A one-dimensional cluster A₂B with contact forces

The real line holds two bosons A of mass 1 and one particle B of mass 4. H = Σpᵢ²/2mᵢ + Σgᵢⱼδ(xᵢ − xⱼ) over three pairs (ħ = 1), where g(AA) = −2 and g(AB) = −1. Is A₂B stable, and where is the bottom E of its spectrum?

Decimal bounds, including those on the margin of stability, are rounded outwards (lower ones down, upper ones up). Percentages come from the printed bounds.

A pair of reduced mass μ has the cusp exp(−κ|x|), with κ = −μg: κ(AA) = 2 × 1/2 = 1 and κ(AB) = 1 × 4/5 = 4/5. So A₂ is bound at −½ × 1 × 2 = −1 and AB is bound at −½ × 4/5 × 1 = −2/5.

Hall–Post: the internal kinetic energy is the sum of the pairs' relative ones with weights (mᵢ + mⱼ)/6, and each weight divides that pair's energy. That gives E ≥ −1/(1/3) − 2 × (2/5)/(5/6) = −99/25 = −3.9600.

Barta: E is at least the least Hψ/ψ of any positive ψ. The product ψ of the three cusps cancels every δ, and decays in each gap at the rate a = Σκ of the pairs spanning it. With vᵢ = −∂ᵢ ln ψ/mᵢ, the two orderings up to reflection have
ordering | a | v | Hψ/ψ = −Σ½mv² | probability
AAB | 9/5, 8/5 | −9/5, 1/5, 2/5 | −81/50 − 1/50 − 8/25 = −49/25 | 9/13
ABA | 9/5, 9/5 | −9/5, 0, 9/5 | −81/50 − 81/50 = −81/25 | 4/13
The least value, in ABA, proves E ≥ −81/25 = −3.2400. The probabilities go as 1/Πa, halved for ABA with no separate mirror image, and averaging gives E ≤ −153/65 ≤ −2.3538.

The v need not be a gradient. Squaring ∂ᵢ + mᵢvᵢ proves E ≥ −max Σ½mv² whenever the separation speeds of two neighbours, before and after their exchange, add up to at least −2g: 4 for AA and 2 for AB. The optimum rounds to this, with v reversed and negated in mirror images.
ordering | v | Σ½mv²
AAB | −1.97, 0.03, 0.48 | 2.4017
ABA | −1.55, 0, 1.55 | 2.4025
In AAB, for instance, AA has 2 × 2 = 4 and AB has 0.45 + 1.55 = 2 with ABA. Hence E ≥ −2.4025.

For an upper bound, let the rate in a gap depend freely on the two groups that it separates: a = 1.8 for A–AB and 1.8 for B–A₂.
ordering | probability | v | Σ½mv² | contacts Σga
AAB | 0.6667 | −1.8, 0, 0.45 | 2.025 | −3.6 − 1.8 = −5.4
ABA | 0.3333 | −1.8, 0, 1.8 | 3.240 | −1.8 − 1.8 = −3.6
The unrounded entries give E ≤ −2.3700, and sums of 3, 8 and 24 such functions, with identical particles told apart and then symmetrized, give −2.3745, −2.3837 and −2.3848 (0.69 s).

Against E ≤ −2.3848, relative gaps are 66% for Hall–Post, 36% for Barta and 0.72% for the unrounded v, whose bound is −2.4020 (6 ms). Uncertified, the optimum's multipliers (and the trial state) give probability 0.616 (0.644) to AAB and 0.384 (0.356) to ABA, while ⟨δ⟩ is 1.21 (1.20) for AA and 1.19 (1.19) for AB.

Thresholds are −1 for B + A₂ and −2/5 for A + AB. So A₂B is stable, by at least 1.3848 and at most 1.4020, against B + A₂.